The scattering length of the potential e^(−r) + 4r²e^(−3r) in the s wave, bounded by its Born series

In the continuum in three dimensions, H = −∇² + g v(r) (ħ = 1, mass ½), with v(r) = e^(−r) + 4r²e^(−3r). At zero energy and ℓ = 0 the radial function R approaches 1 − a/r. How tightly do N Born terms confine a at g = −0.65 and g = 30, and what changes with v multiplied by e^(−r)?

Bounds are rounded outwards (lower ones down, upper ones up), as is the limit on the eigenvalues x, but coefficients in formulas go to the nearest. Percentages, except shares of μ, come from the printed numbers.

Expand r R = Σ(−g)ⁿfₙ from the free solution f₀ = r. Later orders are bounded and solve −fₙ₊₁″ = v fₙ with fₙ₊₁(0) = 0. Then a = m₀g − m₁g² + m₂g³ − …, with mₙ = fₙ₊₁(∞).

v f₀ = r e^(−r) + 4r³e^(−3r)
f₁ = 194/81 − (2 + r)e^(−r) − (32/81 + 8r/9 + 8r²/9 + 4r³/9)e^(−3r)
m₀ = 194/81 ≈ 2.395062
v f₁ = 194e^(−r)/81 − (2 + r)e^(−2r) + 776r²e^(−3r)/81 − (32/81 + 8r/9 + 80r²/9 + 40r³/9)e^(−4r) − (128r²/81 + 32r³/9 + 32r⁴/9 + 16r⁵/9)e^(−6r)
f₂ = 22835/11664 − 194e^(−r)/81 + (3/4 + r/4)e^(−2r) − (1552/2187 + 3104r/2187 + 776r²/729)e^(−3r) + (473/1296 + 133r/144 + 35r²/36 + 5r³/18)e^(−4r) + (70/2187 + 106r/729 + 8r²/27 + 76r³/243 + 44r⁴/243 + 4r⁵/81)e^(−6r)
m₁ = 22835/11664 ≈ 1.957733
m₂ ≈ 1.756098, m₃ ≈ 1.595244, m₄ ≈ 1.452126, m₅ ≈ 1.322325, m₆ ≈ 1.204204

These are moments of a positive measure μ on the eigenvalues x of the Birman–Schwinger kernel K = √v (−∇²)⁻¹ √v, and a = ∫ g dμ/(1 + gx). Here Tr K = 35/27 ≈ 1.2963, which exceeds each x, so 0 < x < 1/0.77. For g > −0.77, Jensen's inequality for dμ shows that (194g/81)/(1 + 22835g/27936) is below a for repulsion and above it for attraction. For x dμ it gives a ≤ 194g/81 − (22835g²/11664)/(1 + 0.897006g). For (1 − 0.77x)dμ, whose mean is (m₁ − 0.77m₂)/(m₀ − 0.77m₁) ≈ 0.682214, it gives a ≥ 1.86985g/(1 + 0.682214g) + 0.525215g/(1 + 100g/77). With m₀m₂ − m₁² ≈ 0.37324, m₀m₃ − m₁m₂ ≈ 0.38274 and m₁m₃ − m₂² ≈ 0.039183, the two-point Gauss rule sharpens the first formula to (194g/81 + 0.498252g²)/(1 + 1.02544g + 0.104980g²). Decimals are shown rounded, while these formulas, the Born sums and the bounds use unrounded ones. The tables use such rules for N moments, fixing nodes at the ends of the range as needed (Radau, Lobatto), and gaps are relative to a as found by direct integration.

At g = −0.65 the sector has no bound state, since 0.65 < 0.77:
N | Born sum | lower | upper | gap
1 | −1.557 | −9.99 | −1.55 | 237%
2 | −2.384 | −6.87 | −3.32 | 99.6%
3 | −2.866 | −4.38 | −3.540 | 24%
4 | −3.151 | −3.67 | −3.56327 | 3.0%
5 | −3.319 | −3.5668 | −3.563828 | 0.083%
6 | −3.419 | −3.563942 | −3.56384704 | 0.0027%
Direct integration (uncertified) gives −3.56384729, so the four-term sum misses by 12% and the Gauss rule by 0.016%.

At g = 30 the series diverges, its radius being below m₀/m₁ ≈ 1.223:
N | Born sum | lower | upper | gap
1 | 71.85 | 1.79 | 71.9 | 1540%
2 | −1690 | 2.81 | 27.8 | 548%
3 | 45720 | 3.00 | 8.73 | 126%
4 | −1246000 | 4.12 | 8.19 | 89%
5 | 3.404×10⁷ | 4.14 | 4.95 | 18%
6 | −9.299×10⁸ | 4.498 | 4.93 | 9.5%
7 | 2.541×10¹⁰ | 4.501 | 4.592 | 2.0%
Direct integration (uncertified) gives 4.562, so the upper bound has 89% of the slack at N = 4.

With v multiplied by e^(−r):
v f₀ = r e^(−2r) + 4r³e^(−4r)
f₁ = 11/32 − (1/4 + r/4)e^(−2r) − (3/32 + 9r/32 + 3r²/8 + r³/4)e^(−4r)
m₀ = 11/32 = 0.34375
v f₁ = 11e^(−2r)/32 − (1/4 + r/4 − 11r²/8)e^(−4r) − (3/32 + 9r/32 + 11r²/8 + 5r³/4)e^(−6r) − (3r²/8 + 9r³/8 + 3r⁴/2 + r⁵)e^(−8r)
f₂ = 816341/10616832 − 11e^(−2r)/128 − (9/1024 + 9r/128 + 11r²/128)e^(−4r) + (5/324 + 175r/3456 + 7r²/96 + 5r³/144)e^(−6r) + (315/131072 + 477r/32768 + 81r²/2048 + 57r³/1024 + 11r⁴/256 + r⁵/64)e^(−8r)
m₁ = 816341/10616832 ≈ 0.07689120
m₂ ≈ 0.01858100, m₃ ≈ 0.004534652
Now Tr K = 11/32 = 0.34375, so 0 < x < 1/2.9. For g > −2.9, 0.269844g/(1 + 0.190504g) + 0.0739062g/(1 + 10g/29) ≤ a ≤ 11g/32 − 0.0768912g²/(1 + 0.241653g). At g = −0.65 that is −0.26211 ≤ a ≤ −0.261977, around the integrated −0.261989208, a gap of 0.051% instead of 24%. The Gauss rule (11g/32 + 0.0172468g²)/(1 + 0.273856g + 0.00720325g²) gives a ≤ −0.261989141. Numerically, the largest x is 1/4.090 instead of 1/1.098, and its share of μ 90% instead of 88%.